Testing ten moments of five fermion modes

The c are fermion operators, and n = c†c. Does any state have these means?
  (a) ⟨n₁n₄⟩ = 0.16, ⟨n₁n₅⟩ = 0.26, ⟨n₂n₃⟩ = 0.26, ⟨n₄n₅⟩ = 0.26, ⟨n₁c†₄c₅⟩ = −0.16, ⟨n₄c†₁c₅⟩ = 0.16, ⟨n₅c†₁c₄⟩ = 0.16, ⟨c†₁c†₄c₃c₂⟩ = 0.16, ⟨c†₁c†₅c₃c₂⟩ = −0.26, ⟨c†₂c†₃c₅c₄⟩ = 0.04
  (b) ⟨n₁n₄⟩ = 0.08, ⟨n₁n₅⟩ = 0.08, ⟨n₂n₃⟩ = 0.02, ⟨n₄n₅⟩ = 0.08, ⟨n₁c†₄c₅⟩ = −0.08, ⟨n₄c†₁c₅⟩ = −0.08, ⟨n₅c†₁c₄⟩ = −0.08, ⟨c†₁c†₄c₃c₂⟩ = 0.04, ⟨c†₁c†₅c₃c₂⟩ = −0.04, ⟨c†₂c†₃c₅c₄⟩ = 0.04
  (c) ⟨n₁n₄⟩ = 0.08, ⟨n₁n₅⟩ = 0.8, ⟨n₂n₃⟩ = 0.04, ⟨n₄n₅⟩ = 0.08, ⟨n₁c†₄c₅⟩ = 0.08, ⟨n₄c†₁c₅⟩ = 0, ⟨n₅c†₁c₄⟩ = −0.24, ⟨c†₁c†₄c₃c₂⟩ = 0, ⟨c†₁c†₅c₃c₂⟩ = 0.1, ⟨c†₂c†₃c₅c₄⟩ = 0
  (d) ⟨n₁n₄⟩ = 0.36, ⟨n₁n₅⟩ = 0.04, ⟨n₂n₃⟩ = 0.1, ⟨n₄n₅⟩ = 0.16, ⟨n₁c†₄c₅⟩ = 0.12, ⟨n₄c†₁c₅⟩ = −0.24, ⟨n₅c†₁c₄⟩ = 0.08, ⟨c†₁c†₄c₃c₂⟩ = 0, ⟨c†₁c†₅c₃c₂⟩ = 0, ⟨c†₂c†₃c₅c₄⟩ = 0.1

(a) For A = x₁·c₄c₁ + x₂·c₅c₁ + x₃·c₃c₂ + x₄·c₅c₄ with real x, every state has ⟨A†A⟩ = xᵀMx ≥ 0 (the D condition). Here Mᵢⱼ is the real part of ⟨Oᵢ†Oⱼ⟩, for the operators O in A. The given means are real, so the adjoint of each operator has the same mean:
  M₁₁ = ⟨n₁n₄⟩; M₁₂ = ⟨n₁c†₄c₅⟩; M₁₃ = ⟨c†₁c†₄c₃c₂⟩; M₁₄ = −⟨n₄c†₁c₅⟩
  M₂₂ = ⟨n₁n₅⟩; M₂₃ = ⟨c†₁c†₅c₃c₂⟩; M₂₄ = ⟨n₅c†₁c₄⟩
  M₃₃ = ⟨n₂n₃⟩; M₃₄ = ⟨c†₂c†₃c₅c₄⟩
  M₄₄ = ⟨n₄n₅⟩
With the given numbers, M = [[0.16, −0.16, 0.16, −0.16], [−0.16, 0.26, −0.26, 0.16], [0.16, −0.26, 0.26, 0.04], [−0.16, 0.16, 0.04, 0.26]]. No principal 2 × 2 minor is negative. Completing squares,
  50xᵀMx = 8(x₁ − x₂ + x₃ − x₄)² + 5(x₂ − x₃)² + 5(2x₃ + x₄)² − 20x₃².

The squared forms are independent, so a negative coefficient makes xᵀMx negative for some x, and no state has these means. For example, A = c₄c₁ − c₅c₁ − c₃c₂ + c₅c₄ demands ⟨n₁n₄⟩ + ⟨n₁n₅⟩ + ⟨n₂n₃⟩ + ⟨n₄n₅⟩ − 2⟨n₁c†₄c₅⟩ − 2⟨n₄c†₁c₅⟩ − 2⟨n₅c†₁c₄⟩ − 2⟨c†₁c†₄c₃c₂⟩ + 2⟨c†₁c†₅c₃c₂⟩ − 2⟨c†₂c†₃c₅c₄⟩ ≥ 0, but 0.16 + 0.26 + 0.26 + 0.26 − 2·(−0.16) − 2·0.16 − 2·0.16 − 2·0.16 + 2·(−0.26) − 2·0.04 = −0.3.

(b) With the given numbers, M = [[0.08, −0.08, 0.04, 0.08], [−0.08, 0.08, −0.04, −0.08], [0.04, −0.04, 0.02, 0.04], [0.08, −0.08, 0.04, 0.08]]. Completing squares,
  50xᵀMx = (2x₁ − 2x₂ + x₃ + 2x₄)².

No square has a negative coefficient, which proves nothing by itself. But the means are those of −2|10100⟩ − 2|10010⟩ + 2|10001⟩ − |01100⟩ + 4|01010⟩ − |01001⟩ + 4|00110⟩ − 2|00011⟩ (created in the order of the modes), of squared norm 50.

(c) With the given numbers, M = [[0.08, 0.08, 0, 0], [0.08, 0.8, 0.1, −0.24], [0, 0.1, 0.04, 0], [0, −0.24, 0, 0.08]]. Completing squares,
  50xᵀMx = 4(x₁ + x₂)² + 4(−3x₂ + x₄)² + (1/2)(5x₂ + 2x₃)² − (25/2)x₂².

No state has these means: A = c₄c₁ − c₅c₁ + c₃c₂ − 2c₅c₄ demands ⟨n₁n₄⟩ + ⟨n₁n₅⟩ + ⟨n₂n₃⟩ + 4⟨n₄n₅⟩ − 2⟨n₁c†₄c₅⟩ + 4⟨n₄c†₁c₅⟩ + 4⟨n₅c†₁c₄⟩ + 2⟨c†₁c†₄c₃c₂⟩ − 2⟨c†₁c†₅c₃c₂⟩ − 4⟨c†₂c†₃c₅c₄⟩ ≥ 0, but 0.08 + 0.8 + 0.04 + 4·0.08 − 2·0.08 + 4·(−0.24) − 2·0.1 = −0.08.

(d) With the given numbers, M = [[0.36, 0.12, 0, 0.24], [0.12, 0.04, 0, 0.08], [0, 0, 0.1, 0.1], [0.24, 0.08, 0.1, 0.16]]. Completing squares,
  50xᵀMx = 5(x₃ + x₄)² + 2(3x₁ + x₂ + 2x₄)² − 5x₄².

No state has these means: A = c₄c₁ + c₃c₂ − c₅c₄ demands ⟨n₁n₄⟩ + ⟨n₂n₃⟩ + ⟨n₄n₅⟩ + 2⟨n₄c†₁c₅⟩ + 2⟨c†₁c†₄c₃c₂⟩ − 2⟨c†₂c†₃c₅c₄⟩ ≥ 0, but 0.36 + 0.1 + 0.16 + 2·(−0.24) − 2·0.1 = −0.06.